Weighted clusters for the spin-1/2 Heisenberg model on a 1/4-depleted simple cubic lattice, J = (1, 0.5, −0.2, 0.5)

Spins 1/2 sit on an infinite simple cubic lattice with 1/4 of its sites removed. Its 3D cell has six sites (A1 to A4, B1, B2), and A3(0,0,−1) is A3 shifted by (0,0,−1) cells. Each cell's 14 bonds form four symmetry classes:
class 1, J₁ = 1: A1–A3(0,0,−1), A1–A3(−1,0,−1), A2–A4(0,1,0), A2–A4(1,1,0) (making chains)
class 2, J₂ = 0.5: A1–A2, A1–A2(−1,0,0), A3–A4, A3–A4(1,0,0) (making chains)
class 3, J₃ = −0.2: B1–B2, B1–B2(1,0,0) (making chains)
class 4, J₄ = 0.5: A1–B2, A2–B1, A3–B1, A4–B2 (making three-site paths)
H = Σ J Sᵢ·Sⱼ counts each bond once, with ħ = 1. Bound the ground-state energy per site, e.

Bounds are rounded outwards (lower ones down, upper ones up). Unless stated otherwise, gaps and percentages come from the printed numbers.

Let c₁, c₂, c₃, c₄ be the means of ⟨S·S⟩ over each class. Then e = (2/3)c₁ + (1/3)c₂ − (1/15)c₃ + (1/3)c₄. Adding angular momenta shows −c₃ ≥ −1/4 on a bond and 2c₁ + c₂ + c₄ ≥ −3/2 on a four-arm star (A1, A2, B2, A3(0,0,−1), A3(−1,0,−1)). Multiplying by 1/15 and 1/3 and summing gives e ≥ −0.5167.

Any state bounds e from above. These repeat a unit along the given cell vectors, perhaps with commuting or disjoint gates on top, so that interval arithmetic can evaluate them on the infinite lattice.
optimized unit | repeated by | e ≤
six unentangled spins | (1,0,0) (0,1,0) (0,0,1) | −0.3166
six spins with 14 commuting gates exp(−iθSᶻSᶻ), one a bond, in local axes | (1,0,0) (0,1,0) (0,0,1) | −0.4105
one 16-site and one 2-site cluster | (3,0,0) (0,1,0) (0,0,1) | −0.3848
one 16-site and one 2-site cluster joined by four 4-site gates | (3,0,0) (0,1,0) (0,0,1) | −0.4060

For Anderson's cluster bound, spread one cell's total couplings, 4 for c₁, 2 for c₂, −0.4 for c₃ and 2 for c₄, over the matching terms in a cluster, to make an operator W. Averaged over its symmetry copies, ⟨W⟩ = 6e in the ground state, so e ≥ λ/6 for its lowest eigenvalue λ. The weights can be tuned, and other terms added with weights that cancel over equivalent places, since neither changes that average. These are five of 38 clusters tried with tuned weights, each the best trade-off of bound and simplicity in its size range, except IV, picked as a weaker contrast:
I, A1 with its five neighbours and two further sites: A1, B2, A2, A2(−1,0,0), A3(0,0,−1), A3(−1,0,−1), B1, B1(−1,0,0)
II, A1 with its five neighbours and four further sites: A1, B2, A2, A2(−1,0,0), A4(0,1,0), A4, A3(0,0,−1), A3(−1,0,−1), B1, B1(−1,0,0)
III, a class-4 bond with six of its seven neighbours and five further sites: A1, B2, A2, A2(−1,0,0), A4(0,1,0), B1, B1(−1,0,0), A3(0,0,−1), A3(−1,0,−1), A1(1,0,0), A1(−1,0,0), B2(1,0,0), B2(−1,0,0)
IV, B1 with its four neighbours and eight further sites: B1, A2, A3, B2, B2(1,0,0), B1(1,0,0), B1(−1,0,0), A1, A4, A1(1,0,0), A4(1,0,0), A2(0,−1,0), A3(0,0,−1)
V, a class-4 bond with its seven neighbours and five further sites: A1, B2, A4, A2, A2(−1,0,0), A4(0,1,0), B1, B1(−1,0,0), A3(0,0,−1), A3(−1,0,−1), A1(1,0,0), A1(−1,0,0), B2(1,0,0), B2(−1,0,0)

The table has certified lower bounds on e, with the number of free weights in brackets. The gap is from a row's best bound to the best trial state's energy, relative to that energy's magnitude, 0.4105.
cluster | sites | bonds by class | equal weights | tuned weights | added pair terms | added four-site terms | gap | seconds
I | 8 | 2+2+2+3 | −0.5394 | −0.4684 (1) | −0.4626 (3) | none free | 13% | 0.2
II | 10 | 4+2+2+4 | −0.5293 | −0.4664 (3) | −0.4604 (9) | −0.4601 (30) | 12% | 0.8
III | 13 | 6+4+4+5 | −0.4879 | −0.4630 (6) | −0.4460 (21) | not run | 8.6% | 4
IV | 13 | 4+4+4+6 | −0.5543 | −0.5372 (2) | −0.5287 (7) | not run | 29% | 0.8
V | 14 | 6+4+4+6 | −0.5093 | −0.4627 (7) | −0.4457 (24) | not run | 8.6% | 6
On V, tuned weights close 47% of the gap from −0.5093 and added pair terms 17%. The 10 sites of II beat the 13 of IV by 0.0686.

Number the sites of III from 1 to 13. Each row's terms share its weight evenly.
for | terms | equal weight | mean in a ground state of that W | tuned weight
c₁ | 1–8, 1–9 | 4/3 | −0.368 | 3.29
c₁ | 3–5, 4–5 | 4/3 | −0.442 | 0.31
c₁ | 8–10, 9–11 | 4/3 | −0.487 | 0.4
c₂ | 1–3, 1–4 | 1 | −0.253 | 1.9
c₂ | 3–10, 4–11 | 1 | −0.246 | 0.1
c₃ | 2–6, 2–7 | −0.2 | 0.031 | −0.39
c₃ | 6–12, 7–13 | −0.2 | −0.071 | −0.01
c₄ | 1–2 | 0.4 | −0.253 | 1.46
c₄ | 3–6, 4–7 | 0.8 | −0.355 | 0.4
c₄ | 10–12, 11–13 | 0.8 | −0.403 | 0.14
Equal weights let c₁ be −0.487 on 8–10 but −0.368 on the equivalent 1–8. Tuning gives these two terms the weights 0.20 and 1.6, and both means become −0.395 in a mixture of the tuned W's lowest states. For total Sᶻ = 1/2, 3/2, 5/2, 7/2, 9/2, W's lowest levels are −2.7779, −2.7779, −2.7441, −2.6070, −2.4078, and no other sector goes below the least of them. With these rounded weights, interval Cholesky factorization proves W ≥ −2.7780, so e ≥ −0.4630.

That optimum still tells apart operators that the lattice makes equivalent. Added terms equalize the sets (a), (b) and (c) in turn, each the best of up to four tried, using seven of the 15 further free weights.
set | added terms | mean just before its turn | weight
(a) | S·S on 1–12, 1–13 | −0.131 | 0.5
(a) | S·S on 2–10, 2–11 | −0.317 | −0.42
(a) | S·S on 3–7, 4–6 | −0.202 | −0.08
(b) | S·S on 1–6, 1–7 | 0.114 | −0.83
(b) | S·S on 2–3, 2–4 | 0.180 | 0.52
(b) | S·S on 3–12, 4–13 | 0.171 | 0.22
(b) | S·S on 6–10, 7–11 | 0.157 | 0.09
(c) | S·S on 1–10, 1–11 | 0.202 | −1.26
(c) | S·S on 3–4 | 0.208 | 0.15
(c) | S·S on 8–9 | 0.238 | 1.11
The ten earlier weights are now 3.84, 0.1, 0.06, 2.05, −0.05, −0.36, −0.04, 1.93, 0.01, 0.06. With this rounding, W ≥ −2.6782, so e ≥ −0.4464, a gain of 0.0166. With unrounded weights, the three steps bring 36%, 35% and 29% of the gain. The table's −0.4460 comes from a separate certificate, with all 21 free weights tuned to seven decimals.

The best lower bound is the table's entry for V with added pair terms, whose certificate isn't printed. So −0.4457 ≤ e ≤ −0.4105, which is 0.0939 to 0.1291 below the unentangled state's −0.3166. Diagonalizing 18 sites with periods (1,1,0) (1,0,1) (1,−1,−1) gives an uncertified −0.4357.
uncertified mean | optimum of cluster V | best trial state | difference × coefficient in e
c₁ | −0.3763 | −0.3475 | 0.0192
c₂ | −0.2581 | −0.2408 | 0.0058
c₃ | −0.0835 | −0.1225 | 0.0026
c₄ | −0.3430 | −0.3201 | 0.0076
The last column adds up to 0.0352, which is cluster V's gap.

Retuning cluster III, without added terms, at other values of J₄ gives these bounds, beside its uncertified means:
J₄ | e ≥ | c₁ | c₂ | c₃ | c₄
−0.1 | −0.4048 | −0.43 | −0.30 | 0.23 | 0.05
0.1 | −0.4049 | −0.43 | −0.30 | 0.23 | −0.06
0.3 | −0.4224 | −0.42 | −0.28 | 0.09 | −0.22
0.7 | −0.5197 | −0.35 | −0.22 | −0.17 | −0.48
0.9 | −0.5883 | −0.31 | −0.19 | −0.19 | −0.55
1.3 | −0.7467 | −0.24 | −0.14 | −0.14 | −0.63
Used as a trial state at another J₄, the original ground state has energy e + ((2/3)c₄)(J₄ − 0.5), which can't be below that row's bound. Since e ≤ −0.4105, J₄ = 1.3 gives c₄ ≥ (−0.7467 + 0.4105)/(8/15) ≥ −0.631 and J₄ = 0.1 gives c₄ ≤ (−0.4049 + 0.4105)/(−4/15) ≤ −0.021.